Completing the square for a well with an algebraic tail on the line

(a) A particle on the line has H = −d²/dx² + V with V = −4/(1 + x²) + 2/(1 + x²)² (ħ²/2m = 1). E₀ is its lowest energy. Bound E₀ from below by factorizing H, and from above by a trial state.
(b) As in (a), with V = −12/(1 + x²) + 2/(1 + x²)².

Bounds are rounded outwards (lower ones down, upper ones up). Gaps, and the percentages by which bounds miss, come from the rounded numbers as printed.

(a) The ground state has no node, so work among even states. Put y = 1/(1 + x²) ∈ (0, 1], so that y′ = −2xy², x² = 1/y − 1 and V = 2y² − 4y.

For real W(x), integrating ‖ψ′ + Wψ‖² by parts gives H = A†A + U, with A = d/dx + W and U = V + W′ − W². As A†A ≥ 0, E₀ ≥ inf U, and a number lies under U if the difference can be written with no negative term.

With W = axy, U = −(a² + a + 4)y + (a² + 2a + 2)y², and inf U is largest near a = 0.618. For W = xy/2,
  W′ = y² − y/2 and W² = y/4 − y²/4
  U = 13y²/4 − 19y/4
  U + 7/4 = 7/4 − 19y/4 + 13y²/4 = (13/4)(y − 19/26)² + 3/208 ≥ 0
so E₀ ≥ −7/4 = −1.75.

With W = x(ay + by²), U = −(a² + a + 4)y + (a² − 2ab + 2a − 3b + 2)y² + (2ab − b² + 4b)y³ + b²y⁴, and inf U is largest near a = 1.50 and b = −1.00. For W = x(3y/2 − y²),
  W′ = −3y/2 + 6y² − 4y³ and W² = 9y/4 − 21y²/4 + 4y³ − y⁴
  U = −31y/4 + 53y²/4 − 8y³ + y⁴
  U + 3/2 = 3/2 − 31y/4 + 53y²/4 − 8y³ + y⁴ = (1 − y)(y − 1/2)²(6 − y) ≥ 0
so E₀ ≥ −3/2 = −1.5.

Upper bound. The mean energy of any trial state is at least E₀. The state ψ = y^a has ⟨yⁿ⁺¹⟩/⟨yⁿ⟩ = (4a + 2n − 1)/(2(2a + n)), and kinetic energy a(4a − 1)/(2(2a + 1)). So ⟨H⟩ = a(4a − 1)/(2(2a + 1)) − (4a − 1)/a + (4a + 1)(4a − 1)/(4a(2a + 1)), which has a minimum near a = 0.781, and a = 2/3 gives E₀ ≤ 5/21 − 5/2 + 55/56 = −215/168 < −1.279.

A more flexible state does better. Take ψ = (1 − y/2)φ with φ = y, so that ψ′/φ = x(2y² − 2y). Averaging over the normalized φ², ⟨yⁿ⁺¹⟩/⟨yⁿ⟩ = (2n + 3)/(2(n + 2)), so ⟨y⟩ = 3/4, ⟨y²⟩ = 5/8, ⟨y³⟩ = 35/64 and ⟨y⁴⟩ = 63/128. Then
  norm = ⟨1 − y + y²/4⟩ = 1 − 3/4 + 5/32 = 13/32
  kinetic = ⟨4y − 12y² + 12y³ − 4y⁴⟩ = 3 − 15/2 + 105/16 − 63/32 = 3/32
  potential = ⟨−4y + 6y² − 3y³ + y⁴/2⟩ = −3 + 15/4 − 105/64 + 63/256 = −165/256
and E₀ ≤ (3/32 − 165/256)/(13/32) = −141/104 < −1.355.

So −1.500 ≤ E₀ ≤ −1.355, a gap of 23% of the zero-point energy (0.620). Numerically (uncertified) E₀ ≈ −1.3804. On the same scale the lower bounds −1.750 and −1.500 miss it by 60% and 19%, and the upper bounds −1.279 and −1.355 by 16% and 4.1%. In the numerical state, and for the last W, ⟨A†A⟩ makes up 23% of E₀ + 3/2 and ⟨U + 3/2⟩ the other 77%.

(b) Put y = 1/(1 + x²) ∈ (0, 1], so that y′ = −2xy², x² = 1/y − 1 and V = 2y² − 12y.

With W = axy, U = −(a² + a + 12)y + (a² + 2a + 2)y², and inf U is largest near a = 2.21. For W = 2xy,
  W′ = 4y² − 2y and W² = 4y − 4y²
  U = 10y² − 18y
  U + 81/10 = 81/10 − 18y + 10y² = 10(y − 9/10)² ≥ 0
so E₀ ≥ −81/10 = −8.1.

With W = x(ay + by²), U = −(a² + a + 12)y + (a² − 2ab + 2a − 3b + 2)y² + (2ab − b² + 4b)y³ + b²y⁴, and inf U is largest near a = 3.97 and b = −1.72. For W = x(4y − 7y²/4),
  W′ = −4y + 53y²/4 − 7y³ and W² = 16y − 30y² + 273y³/16 − 49y⁴/16
  U = −32y + 181y²/4 − 385y³/16 + 49y⁴/16
  U + 31/4 = (1 − y)[(y − 2/3)²(167/12 − 49y/16) + 3(y − 13/18)²] ≥ 0
so E₀ ≥ −31/4 = −7.75.

Upper bound. The state ψ = y^a has ⟨yⁿ⁺¹⟩/⟨yⁿ⟩ = (4a + 2n − 1)/(2(2a + n)), and kinetic energy a(4a − 1)/(2(2a + 1)). So ⟨H⟩ = a(4a − 1)/(2(2a + 1)) − 3(4a − 1)/a + (4a + 1)(4a − 1)/(4a(2a + 1)), which has a minimum near a = 1.59, and a = 3/2 gives E₀ ≤ 15/16 − 10 + 35/24 = −365/48 < −7.6041.

A more flexible state does better. Take ψ = (1 − 9y/16)φ with φ = y^(9/4), so that ψ′/φ = x(117y²/32 − 9y/2). Averaging over the normalized φ², ⟨yⁿ⁺¹⟩/⟨yⁿ⟩ = 2(n + 4)/(2n + 9), so ⟨y⟩ = 8/9, ⟨y²⟩ = 80/99, ⟨y³⟩ = 320/429 and ⟨y⁴⟩ = 896/1287. Then
  norm = ⟨1 − 9y/8 + 81y²/256⟩ = 1 − 1 + 45/176 = 45/176
  kinetic = ⟨81y/4 − 1701y²/32 + 47385y³/1024 − 13689y⁴/1024⟩ = 18 − 945/22 + 6075/176 − 819/88 = 45/176
  potential = ⟨−12y + 31y²/2 − 387y³/64 + 81y⁴/128⟩ = −32/3 + 1240/99 − 645/143 + 63/143 = −2846/1287
and E₀ ≤ (45/176 − 2846/1287)/(45/176) = −40271/5265 < −7.6488.

So −7.7500 ≤ E₀ ≤ −7.6488, a gap of 4.3% of the zero-point energy (2.34). Numerically (uncertified) E₀ ≈ −7.65603. On the same scale the lower bounds −8.1000 and −7.7500 miss it by 19% and 4.0%, and the upper bounds −7.6041 and −7.6488 by 2.2% and 0.31%. In the numerical state, and for the last W, ⟨A†A⟩ makes up 13% of E₀ + 31/4 and ⟨U + 31/4⟩ the other 87%.